Band bottom of a simple cubic array of quantum dots with space group Pm3̄m

A particle in the infinite continuum has H = −∇²/(4π²) + V. The cell is spanned by perpendicular vectors of length 1. With centres in fractional coordinates, V = −15 in a cube of side 0.2 (parallel to the axes) centred at (1/2, 1/2, 1/2); V = −8 in cubes of side 0.3 (parallel to the axes) centred at (0, 0, 0.3), (0, 0, 0.7), (0, 0.3, 0), (0, 0.7, 0), (0.3, 0, 0) and (0.7, 0, 0); and V = 0 elsewhere. Bound its least energy E₀.

Bounds are rounded outwards (lower ones down, upper ones up), and each term in a sum's upper bound is rounded up. Percentage widths come from the printed numbers.

The cubes fill f = 0.2³ ≈ 0.008000 and 6×0.3³ ≈ 0.1620 of the cell. So ⟨V⟩ ≈ −1.416, its variance is σ² ≈ 10.163, and −15 ≤ E₀ ≤ −1.41. Wave vectors are listed in the reciprocal basis, so exp(2πi G·r) is periodic for integers G = (h, j, l), and |G|² = h² + j² + l². The ground state is periodic, and every wave but the constant has kinetic energy t = |G|² ≥ 1. Temple's bound fails, since 1 − 15 doesn't exceed ⟨V⟩. Capping all those t at 1 lowers H to 1 + V minus the projector on the constant. So E is a lower bound if 1 + V − E is positive, with harmonic mean at least 1. At E = −14.01 that mean is 1/(0.008/0.01 + 0.162/7.01 + 0.83/15.01) ≈ 1.138.

The Fourier coefficients are V(G) = Σ V f F S, where F is the product of sin x/x at x = π × side × each Cartesian component of G, and S is the mean of exp(−2πi G·r) over the centres. Let w sum |V(G)|² over a set of equivalent G, so that by Parseval the w total σ². Off the constant, H ≥ t − 15, so by the Schur complement any E below −14 with Σ w/(t − 15 − E) ≤ ⟨V⟩ − E is a lower bound. Try E = −14.15, with F and w calculated from unrounded values:

G | count | t | F | S | w | w/(t − 0.85) ≤
(1, 0, 0) | 6 | 1 | 0.935, 0.858 | −1, 0.564 | 1.5901 | 10.601
(1, 1, 0) | 12 | 2 | 0.875, 0.737 | 1, 0.127 | 0.6162 | 0.536
(1, 1, 1) | 8 | 3 | 0.819, 0.632 | −1, −0.309 | 0.9887 | 0.460
(2, 0, 0) | 6 | 4 | 0.757, 0.505 | 1, 0.397 | 0.7367 | 0.234
(2, 1, 0) | 24 | 5 | 0.708, 0.433 | −1, −0.039 | 0.275 | 0.067
(2, 1, 1) | 24 | 6 | 0.662, 0.372 | 1, −0.476 | 0.5379 | 0.105
(2, 2, 0) | 12 | 8 | 0.573, 0.255 | 1, −0.206 | 7.04×10⁻⁶ | 0.001
(3, 0, 0) | 6 | 9 | 0.505, 0.109 | −1, 0.936 | 0.0312 | 0.004
(2, 2, 1) | 24 | 9 | 0.536, 0.219 | −1, −0.642 | 1.455 | 0.179

The remaining 3.932, or 39% of σ², has t ≥ 10 and adds at most 0.430. The total, 12.617, is under ⟨V⟩ − E ≥ 12.733, so E₀ ≥ −14.15, which is worse than −14.01.

Now keep all waves below t = Λ, and write [g] for a function's matrix in them. Schur's bound subtracts ([V²] − [V]²)/(Λ − 15 − E) from [V]. Capping the kinetic energy at Λ replaces [V] by [1/(Λ + V − E)]⁻¹ − Λ + E, since a positive g is at least [1/g]⁻¹. Either way, E is a lower bound if t plus that matrix has no eigenvalue below E.

waves | Λ | Ritz (upper) | Schur | capped | width/(⟨V⟩ − E₀) | time
1 | 1 | −1.41 | −14.77 | −14.01 | 279% | 5 ms
19 | 3 | −2.97 | −13.96 | −12.21 | 204% | 14 ms
57 | 6 | −3.30 | −13.03 | −10.04 | 149% | 22 ms
147 | 11 | −4.26 | −11.07 | −8.00 | 83% | 47 ms
389 | 21 | −5.43 | −7.73 | −6.75 | 29% | 0.3 s
1021 | 40 | −5.94 | −6.43 | −6.33 | 8.6% | 3.4 s

So −6.33 ≤ E₀ ≤ −5.94. The table's percentages take ⟨V⟩ − E₀ as 4.524. From 147 waves on, the width falls about as Λ^−1.8. The Ritz state has kinetic energy 5.6, and 77% and 0.0026% of its weight in the two sets of cubes, which fill 0.80% and 16%.

Second-order perturbation theory has Σw/t ≈ 1.590 + 0.308 + 0.330 + 0.184 + 0.055 + 0.090 + 9×10⁻⁷ + 0.003 + 0.162, plus at most 0.394. Its energy, in [−4.54, −4.13], is provably too high.

At other strengths:

V scaled by | ⟨V⟩ | capped, one wave | E₀ from 389 waves
−1 | 1.42 | 0.15 | [0.420, 0.448]
0.25 | −0.35 | −2.77 | [−0.594, −0.577]
1 | −1.42 | −14.01 | [−6.75, −5.43]
4 | −5.66 | −59.01 | [−49.8, −40.4]